An electron in a layer with an electric field and a Neumann wall: local-energy bounds

In effective atomic units, H = −½ d²/dz² − 0.005z acts in the 1D continuum region 0 < z < 10, with ∂ψ/∂z = 0 at z = 0 and ψ = 0 at z = 10. The electric force is 0.005, towards the right wall. Bound E, the lowest level, from both sides.

Bounds, including intermediate ones, are rounded outwards (lower ones down, upper ones up). Gaps and shortfalls come from the printed numbers.

Since −0.005z ≥ −0.05, and the lowest level without it is at least 0.01233, E ≥ −0.03767.

Put z = 10x and write ψ = f(x). On 0 < x < 1,
  Hf = [−f″ − 10x f]/200.
The boundary conditions are f′(0) = 0 and f(1) = 0. If f > 0 inside, E lies between the extremes of the local energy e = Hf/f (Barta). For e to stay finite, f needs f″(1) = 0.

For f = a₀ + a₁x + a₂x² + a₃x³ that means a₁ = 0, a₀ + a₁ + a₂ + a₃ = 0 and a₂ + 3a₃ = 0, so f = 2 − 3x² + x³ = (1 − x)(2 + 2x − x²). Then e = (3 − 10x − 10x² + 5x³)/(200 + 200x − 100x²), which is least at x = 1 and greatest at x = 0, so −0.04 ≤ E ≤ 0.015.

Degree 4 allows:
  f = (1 − x)(1 + x + x² − x³) = 1 − 2x³ + x⁴,
  f′ = −6x² + 4x³,
  f″ = −12x + 12x²,
  200·Hf = 2x − 12x² + 20x⁴ − 10x⁵,
  e = (x − 5x² − 5x³ + 5x⁴)/(100 + 100x + 100x² − 100x³).
Expand both polynomials in x^j(1 − x)^(4 − j):
j | numerator | denominator | ratio
0 | 0 | 100 | 0.0000
1 | 1 | 500 | 0.0020
2 | −2 | 1000 | −0.0020
3 | −12 | 800 | −0.0150
4 | −4 | 200 | −0.0200
The denominators are positive, so f has no other zero and e is a weighted mean of the ratios. Rows 4 and 1 prove −0.0200 ≤ E ≤ 0.0020.

Degree 7 does better:
  f = (1 − x)(10 + 10x + 14x² − 4x³ + x⁴ − 12x⁵ + 5x⁶) = 10 + 4x² − 18x³ + 5x⁴ − 13x⁵ + 17x⁶ − 5x⁷,
  f′ = 8x − 54x² + 20x³ − 65x⁴ + 102x⁵ − 35x⁶,
  f″ = 8 − 108x + 60x² − 260x³ + 510x⁴ − 210x⁵,
  200·Hf = −8 + 8x − 60x² + 220x³ − 330x⁴ + 160x⁵ + 130x⁶ − 170x⁷ + 50x⁸,
  e = (−4 − 30x² + 80x³ − 85x⁴ − 5x⁵ + 60x⁶ − 25x⁷)/(1000 + 1000x + 1400x² − 400x³ + 100x⁴ − 1200x⁵ + 500x⁶).
Expand both polynomials in x^j(1 − x)^(7 − j):
j | numerator | denominator | ratio
0 | −4 | 1000 | −0.004000
1 | −28 | 8000 | −0.003500
2 | −114 | 28400 | −0.004014
3 | −210 | 56600 | −0.003710
4 | −205 | 67500 | −0.003037
5 | −164 | 46700 | −0.003512
6 | −63 | 16800 | −0.003750
7 | −9 | 2400 | −0.003750
Rows 2 and 4, rounded outwards, prove −0.004015 ≤ E ≤ −0.003037. Subdivision sharpens that to −0.004000 ≤ E ≤ −0.003480, with e least at x = 0.

The next level is Δ ≈ 0.0914 higher. Polynomials fitted to flatten e about a numerical solution's energy, checked exactly, give:
degree | lower | upper | gap/Δ | seconds
5 | −0.0049 | −0.0022 | 0.030 | 0.009
7 | −0.003715 | −0.003616 | 0.0011 | 0.01
9 | −0.0036656 | −0.0036612 | 4.8e-5 | 0.01
11 | −0.003663440 | −0.003663397 | 4.7e-7 | 0.02

At E ≈ −0.003663 the eigenfunction's series begins 1 + 0.366x² − 1.67x³ + 0.0224x⁴ − 0.244x⁵, and f/10 begins 1 + 0.4x² − 1.8x³ + 0.5x⁴ − 1.3x⁵. The printed f of degree 7 has ⟨z⟩ ≈ 3.449, against 3.443 for the eigenfunction (both uncertified). Its bounds are 0.0057 Δ apart, while its mean energy is only 1.7e-6 Δ above E (from unrounded values). The comparison bound falls short of the best upper bound by 0.37 Δ (potential's minimum).

The lowest level of H + gz is concave in g, with slope ⟨z⟩. Local-energy bounds put it above −0.0033197 at g = 0.0001, above −0.0040083 at g = −0.0001 and below −0.0036634 at g = 0. The two chords give 3.437 ≤ ⟨z⟩ ≤ 3.449.